Glauber dynamics of the Ising antiferromagnet in a field on the pyrochlore lattice

Every site of the pyrochlore lattice (each site has 6 neighbours) has a spin + or −. A configuration's weight has a factor 4/5 per bond with equal spins and 5 per +. At rate 1 each site is redrawn given the rest. Bound the generator's least nonzero decay rate Δ, for all large periodic systems whose sides are multiples of 6 cells.

All bounds and ranges are rounded outwards (lower limits down, upper ones up). The percentage width comes from the printed bounds.

Dobrushin's bound. A one-site difference between two coupled copies heals at rate 1. It spreads to a neighbour no faster than its influence, the total variation by which it changes that neighbour's law. So Δ ≥ 1 − Σ influence. Throughout, outside neighbours are treated as independent, even if shared or adjacent, which only adds cases. A site's law, as one neighbour (the partner) changes, with one row for each value of its odds:
other neighbours | odds +:− without the partner | P(+) if the partner is +, − | influence (decimals rounded up)
+++++ | 1024:625 | 4096/7221, 256/381 | 0.1047
++++− | 64:25 | 256/381, 16/21 | 80/889
+++−− | 4:1 | 16/21, 5/6 | 1/14
++−−− | 25:4 | 5/6, 125/141 | 5/94
+−−−− | 625:64 | 125/141, 3125/3381 | 0.0378
−−−−− | 15625:1024 | 3125/3381, 78125/82221 | 0.0260
With the largest influences rounded up, 1 − (6·0.1047) gives Δ ≥ 0.3718.

Pairs. Minus the generator is a sum H of projectors hₓ = 1 − (conditional average over site x), which commute unless adjacent, so H² ≥ H + Σ{h,h′} over bonds. Also {h,h′} ≥ −c(h + h′), with c the two sites' maximal correlation given the rest. The largest distinct values:
their odds without each other | joint weights | c²
1024:625, 1024:625 | [[1048576,800000], [800000,390625]] | 0.01096
So the largest c equals the largest influence, and this gains nothing on Dobrushin.

The coefficient of h may depend on the other sites, which h leaves alone. An exact check shows {h,h′} + ah + a′h′ ≥ 0 with these a, listed by the site's odds without its partner, for partner +, −:
1024:625 → 0.09, 0.14; 15625:1024 → 0.03, 0.09; 64:25 → 0.08, 0.14; 625:64 → 0.04, 0.1; 4:1 → 0.06, 0.13; 25:4 → 0.05, 0.12
Over its bonds, a site's a add up to 6·0.09 = 0.54 amid ++++++; 0.14 + 5·0.08 = 0.54 amid +++++−; 2·0.14 + 4·0.06 = 0.52 amid ++++−−; 3·0.13 + 3·0.05 = 0.54 amid +++−−−; 2·0.04 + 4·0.12 = 0.56 amid ++−−−−; 0.03 + 5·0.1 = 0.53 amid +−−−−−; 6·0.09 = 0.54 amid −−−−−−. The largest possible sum is 0.56, so Δ ≥ 0.44.

Clusters. A semidefinite program shares the products in H² among the bonds and the connected sets of k sites, so that each set's Σb{h,h′} + Σah is ≥ 0 for every boundary. Then Δ ≥ 1 − Σa, summed over the sets that contain a site.
k | shapes | boundary cases | Δ ≥ (each a constant) | Δ ≥ (each a depends on the neighbours) | unknowns in the latter | seconds
2 | 1 | 21 | 0.3719 | 0.490 | 12 | 0.05
3 | 2 | 161 | 0.689 | 0.723 | 57 | 0.4
4 | 3 | 881 | 0.796 | 0.812 | 125 | 11
Without the positive products of non-neighbours, k = 4 gives 0.812.

Upper bound. Δ ≤ ⟨H²⟩/⟨H⟩ for any test function. Take Σεₓuₓ, with u = 1, −1 on +, − and ε having phases in multiples of π/3 whose differences have mean cosine −1/3 (averaging over the pattern's symmetric images gives every such bond that mean). With dₓ = hₓuₓ, the ratio is 1 + 2Σ_bonds Re(ε*ε′)⟨dd′⟩/Σ_sites |ε|²⟨d²⟩. Each average lies between its extremes over all boundary conditions of a surrounding patch:
patch | ⟨d²⟩ | ⟨dd′⟩ | Δ ≤
10 sites (0.02 s) | 0.717 to 0.871 | 0.0563 to 0.0821 | 0.871
14 sites (0.04 s) | 0.722 to 0.851 | 0.0573 to 0.078 | 0.866
20 sites (0.5 s) | 0.732 to 0.814 | 0.0584 to 0.0735 | 0.857
Per cell, the last is 1 + (−8·0.0584)/(4·0.814). So 0.812 ≤ Δ ≤ 0.857, a width of 5.3% of the upper bound.